Building the Kantorovich potential of four atoms on 13 sites of a simple cubic lattice

A finite lattice model has four atoms, at most one per site. The sites are A (1,1,0), B (0,0,1), C (1,0,1), D (0,1,1), E (1,1,1), F (1,2,1), G (0,0,2), H (1,0,2), J (0,1,2), K (1,1,2), L (0,2,2), M (0,1,3), P (1,1,3). The soft-core pair energy 100/(1 + r⁶/27) is rounded to w = 96, 77, 50, 30, 18, 11, 4, 3 at squared distances r² = 1, 2, 3, 4, 5, 6, 9, 10. The mean occupations are ρ = A 0.9, B 0.3, C 0.3, D 0.4, E 0.5, F 0.3, G 0.2, H 0.2, J 0.2, K 0.2, L 0.2, M 0.1, P 0.2. A plan is a mixture of configurations (lists of occupied sites) with these means, and V is the least mean repulsion of any plan. No quantum state with these occupations has less.

The pair energies are
   B  C  D  E  F  G  H  J  K  L  M  P
A 50 77 77 96 77 11 18 18 30 11  3  4
B    96 96 77 18 96 77 77 50 18 18 11
C       77 96 30 77 96 50 77 11 11 18
D          96 77 77 50 96 77 77 30 18
E             96 50 77 77 96 50 18 30
F                11 18 50 77 77 11 18
G                   96 96 77 30 77 50
H                      77 96 18 50 77
J                         96 96 96 77
K                            77 77 96
L                               77 50
M                                  96

Given any potential u on the sites, call a configuration's repulsion minus its sum of u its net energy. If c is the lowest of the 715 net energies, averaging gives V ≥ c + Σ u_i ρ_i. Start from the potential of ρ less the one unit of charge nearest the site (its own first), rounded: u = A 149, B 157, C 186, D 217, E 235, F 150, G 124, H 135, J 167, K 186, L 94, M 53, P 55. The lowest are CDFM, CDFP, with c = 236 − 186 − 217 − 150 − 53 = −370, so V ≥ −370 + 643.8 = 273.8.

If every lowest configuration has at most k atoms in a set S, but ρ(S) > k, raising u on S by δ gains δ(ρ(S) − k), until a fuller configuration ties. Each step scans many sets for an S with a large gain. It lists the configurations that are lowest, then one that ties with them soonest and its present net energy.
1. S = ABDGJ has ρ = 2 but gets 1 from CDFM, CDFP. ABJK has 3 there, at 321 − 149 − 157 − 167 − 186 = −338, so δ = 32/2 = 16. Now u = (165, 173, 186, 233, 235, 150, 140, 135, 183, 186, 94, 53, 55), c = −386, V ≥ 289.8.
2. S = ABCEHP has ρ = 2.4 but gets at most 2 from ABJK, AEGL, CDFM, CDFP. ABHL has 3 there, at 192 − 165 − 173 − 135 − 94 = −375, so δ = 11. Now u = (176, 184, 197, 233, 246, 150, 140, 146, 183, 186, 94, 53, 66), c = −408, V ≥ 294.2.
3. S = ADEFHKM has ρ = 2.6 but gets 2 from ABHL, ABJK, AEGL, CDFP. ADHJ has 3 there, at 336 − 176 − 233 − 146 − 183 = −402, so δ = 6. Now u = (182, 184, 197, 239, 252, 156, 140, 152, 183, 192, 94, 59, 66), c = −420, V ≥ 297.8.
4. S = AFM has ρ = 1.3 but gets 1 from ABHL, ABJK, ADHJ, AEGL, CDFP. ABFH has 2 there, at 258 − 182 − 184 − 156 − 152 = −416, so δ = 4. Now u = (186, 184, 197, 239, 252, 160, 140, 152, 183, 192, 94, 63, 66), c = −424, V ≥ 299.
5. S = ADEFK has ρ = 2.3 but gets at most 2 from ABFH, ABHL, ABJK, ACFJ, ADHJ, AEGL, CDFP. ADEP has 3 there, at 321 − 186 − 239 − 252 − 66 = −422, so δ = 2. Now u = (188, 184, 197, 241, 254, 162, 140, 152, 183, 194, 94, 63, 66), c = −428, V ≥ 299.6.
6. S = CEHK has ρ = 1.2 but gets 1 from ABFH, ABJK, ACFJ, ADEP, ADHJ, AEGL, CDFP. ADHK has 2 there, at 348 − 188 − 241 − 152 − 194 = −427, so δ = 1. Now u = (188, 184, 198, 241, 255, 162, 140, 153, 183, 195, 94, 63, 66), c = −429, V ≥ 299.8.
7. S = ABCDG has ρ = 2.1 but gets 2 from ABFH, ABJK, ACFJ, ADEP, ADHJ, ADHK, AEGL, CDEM, CDFP. ABDK has 3 there, at 380 − 188 − 184 − 241 − 195 = −428, so δ = 1. Now u = (189, 185, 199, 242, 255, 162, 141, 153, 183, 195, 94, 63, 66), c = −431, V ≥ 299.9.

No set is short now, yet the lowest configurations still can't be mixed into ρ. Maximizing over all potentials at once, a linear program, gives u = (194, 185, 207, 238, 257, 160, 137, 153, 175, 197, 94, 60, 66), c = −434 and V ≥ 300.3. Its lowest configurations do yield a plan, which attains that bound:
probability | configuration | repulsion | sum of u
0.2 | ACFJ | 77 + 77 + 18 + 30 + 50 + 50 = 302 | 736
0.2 | AEGL | 96 + 11 + 11 + 50 + 50 + 30 = 248 | 682
0.1 | ABDK | 50 + 77 + 30 + 96 + 50 + 77 = 380 | 814
0.1 | ABEP | 50 + 96 + 4 + 77 + 11 + 30 = 268 | 702
0.1 | ABFH | 50 + 77 + 18 + 18 + 77 + 18 = 258 | 692
0.1 | ADEP | 77 + 96 + 4 + 96 + 18 + 30 = 321 | 755
0.1 | ADHK | 77 + 18 + 30 + 50 + 77 + 96 = 348 | 782
0.1 | CDEM | 77 + 96 + 11 + 96 + 30 + 18 = 328 | 762
Hence V = 0.2·302 + 0.2·248 + 0.1·380 + 0.1·268 + 0.1·258 + 0.1·321 + 0.1·348 + 0.1·328 = 300.3, which is 126.3 below the mean field, Σ_{i<j} w_ij ρ_i ρ_j = 426.6. Relative to that 126.3, the gap was 21% initially, 4.8% after step 2, 1.0% after step 4, 0.40% after step 6 and 0.32% after step 7.

An error in the potential leaves the bound valid, at this price:
change | a lowest configuration | change in c | change in Σ u_i ρ_i | loss
u_A + 5 | ABDK | −5 | 4.5 | 0.5
u_A − 5 | CDEM | 0 | −4.5 | 4.5
u_B + 5 | ABDK | −5 | 1.5 | 3.5
u_B − 5 | ACDP | 0 | −1.5 | 1.5
u_G + 5 | AEGL | −5 | 1 | 4
u_G − 5 | ABDK | 0 | −1 | 1
u_K + 5 | ABDK | −5 | 1 | 4
u_K − 5 | ABEM | 0 | −1 | 1